Cutting a ring of 9 sites with bonds to first and second neighbours into fragments: lower bounds in the attractive Hubbard model

The nine sites have one orbital each, and the 18 bonds are 1–2–…–9, 1–3, 1–8, 1–9, 2–4, 2–9, 3–5, 4–6, 5–7, 6–8 and 7–9. The Hamiltonian is H = −t Σ hᵢⱼ + U Σ nᵢ↑nᵢ↓, where hᵢⱼ = Σσ (c†ᵢσ cⱼσ + h.c.) hops along a bond. Here t = 1 and U = −4, so energies are in units of t.

We bound E₀, the lowest energy of this finite lattice model with seven electrons, using interacting pieces of at most five sites.

Bounds are rounded outwards (lower ones down, upper ones up). Gaps and percentages come from the printed numbers.

From above, the best determinant found gives −20.538 and a Lanczos vector of spin 1/2 over 10,584 determinants gives E₀ ≤ −21.856, with a hopping energy of −13.8. For a lower bound, put xᵢ = nᵢ − 1 and qᵢ = xᵢ²/2. Since Σxᵢ = −2, the on-site terms equal −4Σqᵢ + 4, and any multiple μ(Σxᵢ + 2) can be subtracted. If H is cut into pieces, E₀ is at least the sum of their lowest eigenvalues, each taken over all electron numbers N and spins S (Anderson's bound).

Start with the bonds. Each term is shared equally among those of the 18 pieces that contain it. Here μ = −3, which leaves a constant of 10. Like pieces share a row.

piece | how many | N, S | energy ≥
−h₁₂ − (q₁ + q₂) + (3/4)(x₁ + x₂) | 18 | 2, 0 | −2.562

So E₀ ≥ 10 − 18×2.562 = −36.116.

The next table tunes the shares, then adds a free-electron piece that spans the whole graph (its minimum is −Σ|one-electron levels|), and then lets overlapping pieces trade terms Sᵢ·Sⱼ, xᵢxⱼ and longer hops that cancel in the sum. Each entry has its own tuned μ.

pieces | how many | sites in each | equal | tuned | free piece | trades | gap/hopping energy | seconds
bonds | 18 | 2 | −35.87 | −35.87 | −27.83 | −27.83 | 43% | 0.5
stars (a site and its neighbours) | 9 | 5 | −25.02 | −24.08 | −24.08 | −23.93 | 15% | 1.8
connected triples | 36 | 3 | −32.46 | −30.01 | −26.65 | −26.41 | 33% | 1.4
triangles | 9 | 3 | −31.04 | −30.23 | −26.65 | −26.65 | 35% | 0.3
connected sets of four | 72 | 4 | −30.48 | −25.91 | −25.13 | −24.98 | 23% | 5.9
fused triangles (joined in pairs where they share a bond) | 9 | 4 | −26.68 | −26.06 | −25.13 | −25.08 | 23% | 0.5

For the stars, the three steps remove 30%, 0% and 5% of the equal shares' gap.

Here is a whole certificate on the stars, with the shares from the column “tuned” rounded. Here μ = 0.05, which leaves a constant of 3.9. Copies are images under the symmetries of H. A piece's slack is its mean in the symmetry-averaged trial state less its bound.

piece | copies | N, S | energy ≥ | slack
−0.15(h₁₂ + h₄₅) − 0.35(h₁₃ + h₂₃ + h₃₄ + h₃₅) − 0.3h₂₄ + 0.05(q₁ + q₅) − 0.75(q₂ + q₄) − 2.6q₃ + 0.05(x₁ + x₅) − 0.05(x₂ + x₃ + x₄) | 9 | 4, 0 | −3.121 | 0.259

So E₀ ≥ 3.9 − 9×3.121 = −24.189. The best entry in the table of all the cuts gives −23.93 ≤ E₀ ≤ −21.856.